Casimir bounds for spins 1/2 on a polyhedron of 12 triangles and 1 hexagon

All 10 sites have spin s = 1/2. H = Σ J Sᵢ·Sⱼ over 21 bonds:
J = 4 on the path 1–2–…–9, 1–3, 1–8, 2–8, 3–5, 3–9, 4–6, 6–9, 6–10, 7–10, 8–10
J = 1 on 2–9, 5–9, 9–10
Bound E₀, the lowest of its 1024 energies, by splitting H into solvable pieces.

Bounds are rounded outwards (lower ones down, upper ones up). Gaps, the slack and its shares come from the printed numbers.

If H is a sum of pieces, E₀ is at least the sum of their lowest eigenvalues. S(A) sums the spins on the sites A, so S(A)² = Σ s(s+1) + 2Σ Sᵢ·Sⱼ. Two such spins of sizes a and b, coupled to c (written a ⊗ b → c), have S(A)·S(B) = [c(c+1) − a(a+1) − b(b+1)]/2. Images are under the 6 symmetries generated by (3 8)(4 7)(5 10) and (1 4)(2 5)(6 8).

Minimizing each bond, E₀ ≥ −18×4×(1/2)×(1/2 + 1) − 3×(1/2)×(1/2 + 1) = −56.25. That would need S₉·S(2,3,5,6,8,10) = −6×0.75 = −4.5, below its minimum −2.

A star is a site with some of its neighbours. A linear program shares the couplings among stars:
  2 S₃·S(1,2,4,5,9) ≥ −2×(1/2)×(5/2 + 1) = −3.5; likewise S₆·S(4,5,7,9,10) and S₈·S(1,2,7,9,10)
  S₂·S(1,3,8,9) ≥ −(1/2)×(2 + 1) = −1.5; likewise S₅·S(3,4,6,9) and S₁₀·S(6,7,8,9)
  2 S₁·S(2,3,8) ≥ −2×(1/2)×(3/2 + 1) = −2.5; likewise S₄·S(3,5,6) and S₇·S(6,8,10)
  S₂·S(1,3,8) ≥ −(1/2)×(3/2 + 1) = −1.25; likewise S₅·S(3,4,6) and S₁₀·S(6,7,8)
  2 S₉·S(3,6,8) ≥ −2×(1/2)×(3/2 + 1) = −2.5
Pairs in several pieces get their full J: 2 + 2×1 = 4 on 1–2, 2–3; 2×2 = 4 on 1–3, 3–9 (and pairs equivalent by symmetry). So E₀ ≥ −3×3.5 − 3×1.5 − 3×2.5 − 3×1.25 − 2.5 = −28.75. No weights do better: ⟨Sᵢ·Sⱼ⟩ = −7/12 on 1–2, 4–5, 7–10; −1/3 on 1–3, 1–8, 2–3, 2–8, 3–4, 3–5, 4–6, 5–6, 6–7, 6–10, 7–8, 8–10; −0.25 on 2–9, 5–9, 9–10; −5/12 on 3–9, 6–9, 8–9 obeys all such inequalities at this energy. But it makes S(1,2,3)² = 2.25 + 2×(−7/12 − 2×1/3) = −0.25, below its minimum 0.75.

Adding triangles:
  1.5 S₃·S(1,2,4,5,9) ≥ −1.5×(1/2)×(5/2 + 1) = −2.625; likewise S₆·S(4,5,7,9,10) and S₈·S(1,2,7,9,10)
  0.5 S₃·S(1,4,9) ≥ −0.5×(1/2)×(3/2 + 1) = −0.625; likewise S₆·S(4,7,9) and S₈·S(1,7,9)
  S₉·S(3,6,8) ≥ −(1/2)×(3/2 + 1) = −1.25
  S(1,2,3)² ≥ (1/2)×(3/2) = 0.75; likewise S(1,2,8)², S(3,4,5)², S(4,5,6)², S(6,7,10)² and S(7,8,10)²
  0.25 S(2,3,9)² ≥ 0.25×(1/2)×(3/2) = 0.1875; likewise S(2,8,9)², S(3,5,9)², S(5,6,9)², S(6,9,10)² and S(8,9,10)²
Pairs in several pieces get their full J: 2×2 = 4 on 1–2; 2 + 1.5 + 0.5 = 4 on 1–3, 2–3; 2×0.5 = 1 on 2–9; 1.5 + 1 + 3×0.5 = 4 on 3–9 (and pairs equivalent by symmetry). Subtract the squares' s(s+1) terms, 22.5×0.75 = 16.875. So E₀ ≥ −3×2.625 − 3×0.625 − 1.25 + 6×0.75 + 6×0.1875 − 16.875 = −22.25. Bicliques such as S(1,9)·S(2,3,8) gain nothing.

S(A)², S(B)² and S(A)·S(B) commute, so mixed pieces are solvable too, bonded or not:
  −(3/8) S(1,2)·S(4,5,6,7,10) + (3/32) S(1,2)² + (1/8) S(4,5,6,7,10)² is least at 1 ⊗ 3/2 → 5/2: −(3/8)×(3/2) + (3/32)×2 + (1/8)×(15/4) = 3/32 [3 images]
  (5/2) S₃·S(1,2,4,5,9) + (1/4) S(1,2,4,5,9)² is least at 1/2 ⊗ 5/2 → 2: (5/2)×(−7/4) + (1/4)×(35/4) = −35/16 [3 images]
  (3/8) S(1,2)·S(3,6,8) + (15/32) S(1,2)² − (1/8) S(3,6,8)² is least at 1 ⊗ 3/2 → 1/2: (3/8)×(−5/2) + (15/32)×2 − (1/8)×(15/4) = −15/32 [3 images]
  (3/8) S(1,2,3,8,9)² ≥ (3/8)×(1/2)×(3/2) = 9/32; likewise S(3,4,5,6,9)² and S(6…10)²
  (1/8) S(1,2)·S(3,8) + (1/8) S(1,2)² is least at 1 ⊗ 1 → 0: (1/8)×(−2) + (1/8)×2 = 0 [3 images]
  −(3/4) S₉·S(1,2) + (3/16) S(1,2)² is least at 1/2 ⊗ 1 → 3/2: −(3/4)×(1/2) + (3/16)×2 = 0 [3 images]
  −S₁·S₉ ≥ −(1/2)×(1/2) = −1/4; likewise S₄·S₉ and S₇·S₉
Pairs in several pieces get their full J: 15/16 + 3/4 + 2×1/2 + 3/8 + 3×1/4 + 3/16 = 4 on 1–2; 5/2 + 3/4 + 3/8 + 1/4 + 1/8 = 4 on 1–3, 2–3; 1/2 + 1/4 − 2×3/8 = 0 on 1–4, 1–5, 2–5; 3/8 − 3/8 = 0 on 1–6, 2–6; 3/4 + 2×1/2 − 3/4 − 1 = 0 on 1–9; 3/4 + 2×1/2 − 3/4 = 1 on 2–9; 3/4 − 3×1/4 = 0 on 3–6; 5/2 + 2×3/4 = 4 on 3–9 (and pairs equivalent by symmetry). Subtract the squares' s(s+1) terms, (123/8)×(3/4) = 369/32. So E₀ ≥ 3×3/32 − 3×35/16 − 3×15/32 + 3×9/32 − 3×1/4 − 369/32 = −153/8.

Any state's mean energy bounds E₀ from above. A collinear state with 3, 6, 8 down frustrates 1–2, 2–9, 4–5, 5–9, 7–10, 9–10 and gives −15×1 + 3×0.25 + 3×1 = −11.25. In a coupled state Sᵢ acts as gᵢS(A) (projection theorem), with g = 1 at first. Joining A to B adds the energy K times the product S(A)·S(B), where K = Σ J gᵢgⱼ over the bonds between them:
  Align S(4,5,9) to 3/2: g = 1/3, inner bonds 4×0.25 + 1×0.25 = 1.25.
  Align S(6,8) to 1: g = 1/2.
  Align S(7,10) to 1: g = 1/2, inner bonds 4×0.25 = 1.
  S₁ with S₂, 1/2 ⊗ 1/2 → 0: product (0 − 0.75 − 0.75)/2 = −0.75, K = 4, energy −3.
  S₃ with S(4,5,9), 1/2 ⊗ 3/2 → 1: product (2 − 0.75 − 3.75)/2 = −1.25, K = 3×4×(1/3) = 4, energy −5; g scales by (0.75 − 1.25)/2 = −1/4 and 5/4.
  S(3,4,5,9) with S(7,10), 1 ⊗ 1 → 2: product (6 − 2 − 2)/2 = 1, K = 1×(5/12)×(1/2) = 5/24, energy 5/24; g scales by 1/2 and 1/2.
  S(3,4,5,7,9,10) with S(6,8), 2 ⊗ 1 → 1: product (2 − 6 − 2)/2 = −3, K = 4×4×(5/24)×(1/2) + 4×4×(1/4)×(1/2) = 11/3, energy −11.
So E₀ ≤ 1.25 + 1 − 3 − 5 + 5/24 − 11 = −397/24, with S = 1 carried by S(3…10).

method | certified E₀ | relative gap to −17.193
21 bonds | ≥ −56.250 | 227%
+ 180 stars | ≥ −28.750 | 67%
+ 12 triangles | ≥ −22.250 | 29%
+ 24 bicliques | ≥ −22.250 | 29%
21 pieces as above | ≥ −19.125 | 11%
SDP, ⟨O†O⟩ ≥ 0 for O linear in the spins (12 moments, <0.1 s) | ≥ −33.893 | 97.1%
SDP, O quadratic (132 moments, 0.1 s) | ≥ −17.972 | 4.5%
collinear | ≤ −11.250 | 35%
coupled | ≤ −16.541 | 3.8%
diagonalization (blocks ≤ 90, <0.1 s) | −17.194 to −17.193 | 0

Uncertified ⟨Sᵢ·Sⱼ⟩, averaged over images, in the ground state (coupled state in brackets): −0.076 (−0.083) on 1–2, −0.277 (−0.247) on 1–3, −0.240 (−0.247) on 2–3, 0.083 (0.153) on 2–9, −0.342 (−0.347) on 3–9. The last split's slack, −17.193 + 19.125 = 1.932, divides among its pieces by how far their means in that state (from unrounded correlations) exceed their minima:
piece | mean | minimum | share with images
0.375 S(1,2)·S(3,6,8) + (15/32) S(1,2)² − 0.125 S(3,6,8)² | −0.28 | −15/32 | 29%
−0.375 S(1,2)·S(4,5,6,7,10) + (3/32) S(1,2)² + 0.125 S(4,5,6,7,10)² | 0.247 | 3/32 | 24%
0.375 S(1,2,3,8,9)² | 0.43 | 9/32 | 23%
−S₁·S₉ | −0.208 | −0.25 | 7%
0.125 S(1,2)·S(3,8) + 0.125 S(1,2)² | 0.039 | 0 | 6%
2.5 S₃·S(1,2,4,5,9) + 0.25 S(1,2,4,5,9)² | −2.149 | −2.1875 | 6%
−0.75 S₉·S(1,2) + 0.1875 S(1,2)² | 0.035 | 0 | 5%

Diagonalization finds S = 1 for the ground state. It puts other total spins, led by 0, above −17.052, so at least 0.141 higher.